Where Temple's bound loses for ¹A′, ³A′ and ³A″ in He₂H³⁺ (triangle with sides R and 3R/2 at 60°, R = 1.25 bohr)

Two electrons move in the continuum around fixed nuclei: He(1) is a distance R from H and He(2) is 3R/2 from it, at an angle of 60°, where R = 1.25. In atomic units Ĥ = h₁ + h₂ + 1/r₁₂, with h = −∇²/2 − 2/r_He(1) − 1/r_H − 2/r_He(2). Energies omit the nuclear repulsion, 2/1.25 + 4/1.6536 + 2/1.875 ≈ 5.086. The point group is Cs, with He(1) at (0.75, 0, 0), H at (0.13, −1.08, 0) and He(2) at (−0.81, 0.54, 0). In each of the sectors ¹A′ (totally symmetric), ³A′ and ³A″ (transforming like z), the levels are E₀ ≤ E₁ ≤ …, with each multiplet counted once. How is a trial function's residual spread over kinetic energy, and what does weighting it gain?

Bounds are rounded outwards (lower ones and ρ down, upper ones up), and gaps and percentages come from the printed numbers. Gaps, w and w·m are rounded up, and shares of ‖r‖² down.

Certified lower bounds on the levels of h include −4.226 (1a′), −3.451 (2a′), −2.440 (3a′), −2.060 (1a″), −1.702 (4a′) and −1.354 (2a″). Their sums bound the levels of Ĥ, as the repulsion is positive. Bazley's projection, 1/r₁₂ ≥ (Q r₁₂ Q)⁻¹ with Q spanned by the pairs of 40 orbitals, restores part of it:

sector | some low configurations without repulsion | Bazley's E₀ ≥ | Bazley's E₁ ≥
¹A′ | (1a′)² −8.452, 1a′ 2a′ −7.677, (2a′)² −6.902 | −7.561 | −6.643
³A′ | 1a′ 2a′ −7.677, 1a′ 3a′ −6.666, 1a′ 4a′ −5.928 | −7.082 | −6.068
³A″ | 1a′ 1a″ −6.286, 1a′ 2a″ −5.580, 2a′ 1a″ −5.511 | −5.720 | −5.148

For a normalized ψ of K symmetrized correlated Gaussians, λ = ⟨Ĥ⟩ is an upper bound and r = (Ĥ − λ)ψ is the residual. If λ < ρ ≤ E₁, then (Ĥ − E₀)(Ĥ − ρ) ≥ 0, which gives Temple's E₀ ≥ λ − ‖r‖²/(ρ − λ). Even with half its kinetic energy, h is certified to stay above −6.5. So with T the electrons' kinetic energy and any s > 0, Ĥ + c ≥ (T + s)/2 for c = 13 + s/2. Dividing the product by Ĥ + c discounts the residual's short wavelengths, and gives the weighted bound E₀ ≥ λ − μ(ρ + c)/(ρ − λ) for a certified μ ≥ 2⟨r|(T + s)⁻¹|r⟩. Both norms are rounded up far enough to cover the rounding of λ.

Both norms come from m(t) = ⟨r|exp(−tT)|r⟩, in which kinetic energies above about 1/t are damped: ‖r‖² = m(0), and μ must be at least 2∫exp(−st)m(t)dt over t > 0. That integrand is convex, so trapezoids overestimate it, and any μ ≥ Σ w·m will do. The weight w is exp(−st) times the lengths of the intervals beside t, with 2/s for the unbounded one. Each sector's first table has m for several bases, and that sum for the largest, all rounded up. Its second compares some smaller bases' gaps with their error, estimated by the height δ of their λ above the best one.

¹A′ has ρ = −6.643, s = 2 and c = 14:

t | m, K = 16 | m, K = 64 | m, K = 256 | w | w·m
0 | 3.78 | 0.902 | 0.142 | 5.00×10⁻⁶ | 7.10×10⁻⁷
5×10⁻⁶ | not computed | not computed | 0.0137 | 2.00×10⁻⁵ | 2.74×10⁻⁷
2×10⁻⁵ | not computed | not computed | 0.00573 | 9.50×10⁻⁵ | 5.45×10⁻⁷
0.0001 | not computed | 0.144 | 0.00193 | 0.000480 | 9.27×10⁻⁷
0.0005 | 1.47 | 0.0491 | 0.000654 | 0.00190 | 1.25×10⁻⁶
0.002 | 0.616 | 0.0184 | 0.000267 | 0.00947 | 2.53×10⁻⁶
0.01 | 0.184 | 0.00515 | 8.25×10⁻⁵ | 0.0471 | 3.89×10⁻⁶
0.05 | 0.0413 | 0.00132 | 1.67×10⁻⁵ | 0.172 | 2.88×10⁻⁶
0.2 | 0.00678 | 0.000222 | 2.22×10⁻⁶ | 0.637 | 1.42×10⁻⁶
1 | 0.000526 | 1.15×10⁻⁵ | 1.15×10⁻⁷ | 0.244 | 2.81×10⁻⁸

The sum is at most 1.45×10⁻⁵. With μ = 1.45×10⁻⁵ and λ = −7.528073 the gap is 1.45×10⁻⁵·7.357/0.885073 ≤ 0.000121, against Temple's 0.142/0.885073 ≤ 0.161. So E₀ ∈ [−7.528194, −7.528073].

K | λ | δ | ‖r‖² | μ | Temple gap/δ | weighted gap/δ
4 | −7.395 | 0.133 | 7.58 | 0.249 | 76 | 18
8 | −7.480 | 0.0481 | 5.21 | 0.0984 | 129 | 18
16 | −7.514 | 0.0141 | 3.78 | 0.0309 | 308 | 19
32 | −7.5254 | 0.00267 | 1.90 | 0.00680 | 806 | 21
64 | −7.52767 | 0.000403 | 0.902 | 0.00105 | 2530 | 22

³A′ has ρ = −6.068, s = 2 and c = 14:

t | m, K = 16 | m, K = 64 | m, K = 256 | w | w·m
0 | 2.84 | 0.726 | 0.114 | 5.00×10⁻⁶ | 5.70×10⁻⁷
5×10⁻⁶ | not computed | not computed | 0.00885 | 2.00×10⁻⁵ | 1.77×10⁻⁷
2×10⁻⁵ | not computed | not computed | 0.00363 | 9.50×10⁻⁵ | 3.45×10⁻⁷
0.0001 | not computed | 0.0606 | 0.00111 | 0.000480 | 5.33×10⁻⁷
0.0005 | 0.542 | 0.0235 | 0.000376 | 0.00190 | 7.15×10⁻⁷
0.002 | 0.225 | 0.00903 | 0.000158 | 0.00947 | 1.50×10⁻⁶
0.01 | 0.0920 | 0.00280 | 4.77×10⁻⁵ | 0.0471 | 2.25×10⁻⁶
0.05 | 0.0282 | 0.000615 | 9.13×10⁻⁶ | 0.172 | 1.58×10⁻⁶
0.2 | 0.00433 | 8.93×10⁻⁵ | 1.17×10⁻⁶ | 0.637 | 7.46×10⁻⁷
1 | 0.000187 | 5.46×10⁻⁶ | 5.35×10⁻⁸ | 0.244 | 1.31×10⁻⁸

The sum is at most 8.43×10⁻⁶. With μ = 8.43×10⁻⁶ and λ = −7.0722875 the gap is 8.43×10⁻⁶·7.932/1.0042875 ≤ 0.0000666, against Temple's 0.114/1.0042875 ≤ 0.114. So E₀ ∈ [−7.0723541, −7.0722875].

K | λ | δ | ‖r‖² | μ | Temple gap/δ | weighted gap/δ
2 | −6.712 | 0.360 | 10.1 | 0.576 | 44 | 20
4 | −6.976 | 0.0963 | 8.09 | 0.183 | 93 | 17
8 | −7.041 | 0.0313 | 5.50 | 0.0593 | 181 | 15
32 | −7.0707 | 0.00159 | 1.50 | 0.00352 | 941 | 18
64 | −7.07209 | 0.000198 | 0.726 | 0.000529 | 3652 | 21

³A″ has ρ = −5.148, s = 2 and c = 14:

t | m, K = 16 | m, K = 64 | m, K = 256 | w | w·m
0 | 1.51 | 0.477 | 0.0876 | 0.000100 | 8.76×10⁻⁶
0.0001 | not computed | 0.0783 | 0.00311 | 0.000500 | 1.56×10⁻⁶
0.0005 | 0.449 | 0.0311 | 0.00145 | 0.00190 | 2.76×10⁻⁶
0.002 | 0.183 | 0.0129 | 0.000729 | 0.00947 | 6.91×10⁻⁶
0.01 | 0.0678 | 0.00427 | 0.000292 | 0.0471 | 1.38×10⁻⁵
0.05 | 0.0232 | 0.00106 | 8.57×10⁻⁵ | 0.172 | 1.48×10⁻⁵
0.2 | 0.00497 | 0.000189 | 1.55×10⁻⁵ | 0.637 | 9.88×10⁻⁶
1 | 0.000295 | 1.46×10⁻⁵ | 8.62×10⁻⁷ | 0.244 | 2.11×10⁻⁷

The sum is at most 5.87×10⁻⁵. With μ = 5.87×10⁻⁵ and λ = −5.709877 the gap is 5.87×10⁻⁵·8.852/0.561877 ≤ 0.000925, against Temple's 0.0876/0.561877 ≤ 0.156. So E₀ ∈ [−5.710802, −5.709877].

K | λ | δ | ‖r‖² | μ | Temple gap/δ | weighted gap/δ
1 | −5.301 | 0.409 | 3.58 | 0.482 | 57 | 68
2 | −5.506 | 0.204 | 4.15 | 0.229 | 57 | 28
4 | −5.633 | 0.0769 | 3.94 | 0.135 | 106 | 32
8 | −5.683 | 0.0269 | 2.67 | 0.0467 | 186 | 29

At most 2.72 m(t) of ‖r‖² can lie at kinetic energies T < 1/t, so the rest lies higher. That share is shown for the largest basis, using a lower bound on its ‖r‖². The table also gives the factors by which the error and the two norms fall as K grows, and the enclosure's width relative to the ionization energy (the ion's ground energy, from a separate trial function, less this level's upper bound: −4.225 + 7.528 = 3.303 for ¹A′, −4.225 + 7.072 = 2.847 for ³A′, −4.225 + 5.709 = 1.484 for ³A″).

sector | share of ‖r‖² | K | δ falls by | μ by | ‖r‖² by | width | seconds for the largest basis
¹A′ | 1 − 2.72·0.0137/0.141 ≥ 73% at T > 200000 | 16 → 64 | 35 | 29 | 4.2 | 0.0037% | 44
³A′ | 1 − 2.72·0.00885/0.113 ≥ 78% at T > 200000 | 8 → 64 | 158 | 112 | 7.6 | 0.0023% | 45
³A″ | 1 − 2.72·0.00311/0.0873 ≥ 90% at T > 10000 | 2 → 8 | 7.6 | 4.9 | 1.6 | 0.062% | 57